A moment bootstrap for the infinite-U Hubbard model on the anisotropic triangular lattice at n = 1/2

Spin-½ electrons move on an infinite two-dimensional lattice, and the operators c are projected so that no site is doubly occupied. The bond vectors, in the lattice basis, are of two types:
  α (sides): (1,0), (0,1), with t = 1
  β (one diagonal): (1,1), with t = 0.5
Each site has six bonds.

  H = −Σ_bonds t T_ij,

with T_ij = Σ_σ (c†_iσ c_jσ + h.c.) and n_i = n_i↑ + n_i↓. There are n = 1/2 electrons per site, and e is the ground-state energy per site. Which families of operators raise the lower bound on e most?

Bounds on e are rounded outwards (lower ones down, upper ones up), and a tiny safety margin can shift even round values. Gaps and percentages come from the rounded bounds.

For any operators O_a, the matrix ⟨O_a† O_b⟩ is positive semidefinite. The expectation values (moments) of a ground state averaged over the symmetries of H obey this. So the least energy of all symmetric moments that do, and that have the given density, is a lower bound, which a sum of squares certifies. Sites are named by position, so 10 is the site at (1,0). The equation of motion
  [c↑(11), H] = −0.5 [c↑(00) + c↑(22)] − [c↑(01) + c↑(10) + c↑(12) + c↑(21)] + 0.25 n(11) [c↑(00) + c↑(22)] − 0.5(S(11)·σ [c(00) + c(22)])↑ + 0.5 n(11) [c↑(01) + c↑(10) + c↑(12) + c↑(21)] − (S(11)·σ [c(01) + c(10) + c(12) + c(21)])↑
suggests which O to try, with S_i the spin at i and σ the Pauli matrices.

Positive density matrices on single bonds, kept throughout, give e ≥ −2.5001. At that optimum the amplitudes g = ⟨c†_i↑ c_j↑⟩ around a site have Σg² = 6 × 0.250² ≈ 0.375, above Pauli's limit ⟨n↑⟩(1 − ⟨n↑⟩) = 0.250 × 0.750 ≈ 0.188. Operators are taken from windows: those of radius 0 to 4, counted in bonds, around the site 00 hold 1, 7, 19, 37 and 61 sites. Taking as O every c_i and c†_i in the largest window gives −1.3175. That optimum has Σg² = 4 × 0.139² + 2 × 0.102² ≈ 0.098. The site is empty, spin up or spin down with probabilities 0.500, 0.250 and 0.250, and Cauchy–Schwarz limits Σg² to 0.500 × 0.250 ≈ 0.125. With windows of radius 0, 1, 2, 3 and 4 this bound is −2.5001, −1.5001, −1.3836, −1.3353 and −1.3175.

Upper bounds come from trial states. Uncorrelated sites, filled at random, have energy 0. A Fermi sea with one fixed spin direction on each site (a net spin of 0.25 per site) gives e ≤ −0.8586. Separate strips holding 5/6 of the bonds, in matrix-product states of bond dimension 120, give e ≤ −0.9545. A gap is the distance from a lower bound to −0.9545, relative to the energy 0.9545 gained over the uncorrelated sites.

Each round now tries every remaining family and keeps the best. One-site operators fill the window of radius 2, and the others that of radius 1, which has 12 bonds. Here a pair i, j is a bond; a triple i, j, k is any three connected sites; l is two bonds from i; ñ_i = n_i − 2/3. Adjoints and all spin components are included. The 5-site ρ is the density matrix of the sites 00 01 02 11 12. A ground state also has ⟨[H, O]⟩ = 0, which is tried for number-conserving O of low degree whose equation needs no new moments. Each entry is the rise of the rounded lower bound, in percent of the distance 0.3630 from −1.3175 to the upper bound, and 0 stands for anything under 0.05.
family | new moments at first | round 1 | round 2 | round 3 | round 4
{n_i, S_i, c†_i c_j} | 123 | 0 | 2.0 | 0 | 0
c_i c_j | 32 | 0 | 1.8 | 0 | 0
ñ_i c_j | 159 | 22.7 | 4.4 | kept | kept
S_i c_j | 195 | 37.4 | kept | kept | kept
S_i S_j | 36 | 0 | 0 | 0 | 0
c_i c_j c_k | 384 | 0 | 0.9 | 0.2 | 0.1
c_i c_l | 33 | 0 | 0 | 0 | 0
S_i c_l | 240 | 0.3 | 1.7 | 1.5 | kept
5-site ρ | 488 | 9.1 | 3.0 | 0.8 | 0.5
⟨[H, O]⟩ = 0 | 0 | no equations | no equations | no equations | no equations
Once S_i c_j is in, the gain from {n_i, S_i, c†_i c_j} grows from 0% to 2.0%. Once S_i c_j is in, the gain from c_i c_j grows from 0% to 1.8%. Most of what ñ_i c_j offered in round 1 is also supplied by S_i c_j. Most of what 5-site ρ offered in round 1 is also supplied by S_i c_j.

In the ladder each row adds to those above it. The last columns are some uncertified means at one optimum. Sums and limits use their unrounded values.
added | moments | largest matrix | seconds for this solve alone | lower bound | gap | T_ij on α | T_ij on β | S_i·S_j on α | S_i·S_j on β | Σg² | its Cauchy–Schwarz limit
bonds only | 7 | 2 | <0.1 | −2.5001 | 162% | 1.000 | 1.000 | 0.000 | 0.000 | 0.375 | 0.125
c_i | 65 | 61 | 0.1 | −1.3175 | 38% | 0.557 | 0.409 | −0.037 | −0.050 | 0.098 | 0.125
S_i c_j | 260 | 85 | 0.5 | −1.1817 | 24% | 0.500 | 0.362 | −0.015 | −0.027 | 0.079 | 0.125
ñ_i c_j | 470 | 109 | 0.9 | −1.1656 | 22% | 0.497 | 0.342 | −0.015 | −0.042 | 0.076 | 0.125
S_i c_l | 723 | 127 | 2 | −1.1601 | 22% | 0.494 | 0.346 | −0.021 | −0.035 | 0.076 | 0.125
5-site ρ | 1047 | 127 | 3 | −1.1584 | 21% | 0.493 | 0.347 | −0.024 | −0.039 | 0.076 | 0.125
all the others at once | 1285 | 127 | 4 | −1.1582 | 21% | 0.492 | 0.347 | −0.024 | −0.039 | 0.076 | 0.125

From the bound −1.1584 after round 4, leaving out c_i costs 0.1241; S_i c_j costs 0.0586; ñ_i c_j costs 0.0068; S_i c_l costs 0.0042; 5-site ρ costs 0.0017.

The gap 0.2037 of the best bound splits among the terms of H by the difference of their uncertified means:
term | coefficient per site | mean in the bound | in the best trial state | part of the gap
T_ij on α bonds | −2 | 0.4924 | 0.4075 | 0.170
T_ij on β bonds | −0.5 | 0.3467 | 0.2790 | 0.034

Result: −1.1582 ≤ e ≤ −0.9545, a gap of 21%. The best mean-field energy found, −0.8586, is too high by 0.0959 to 0.2996.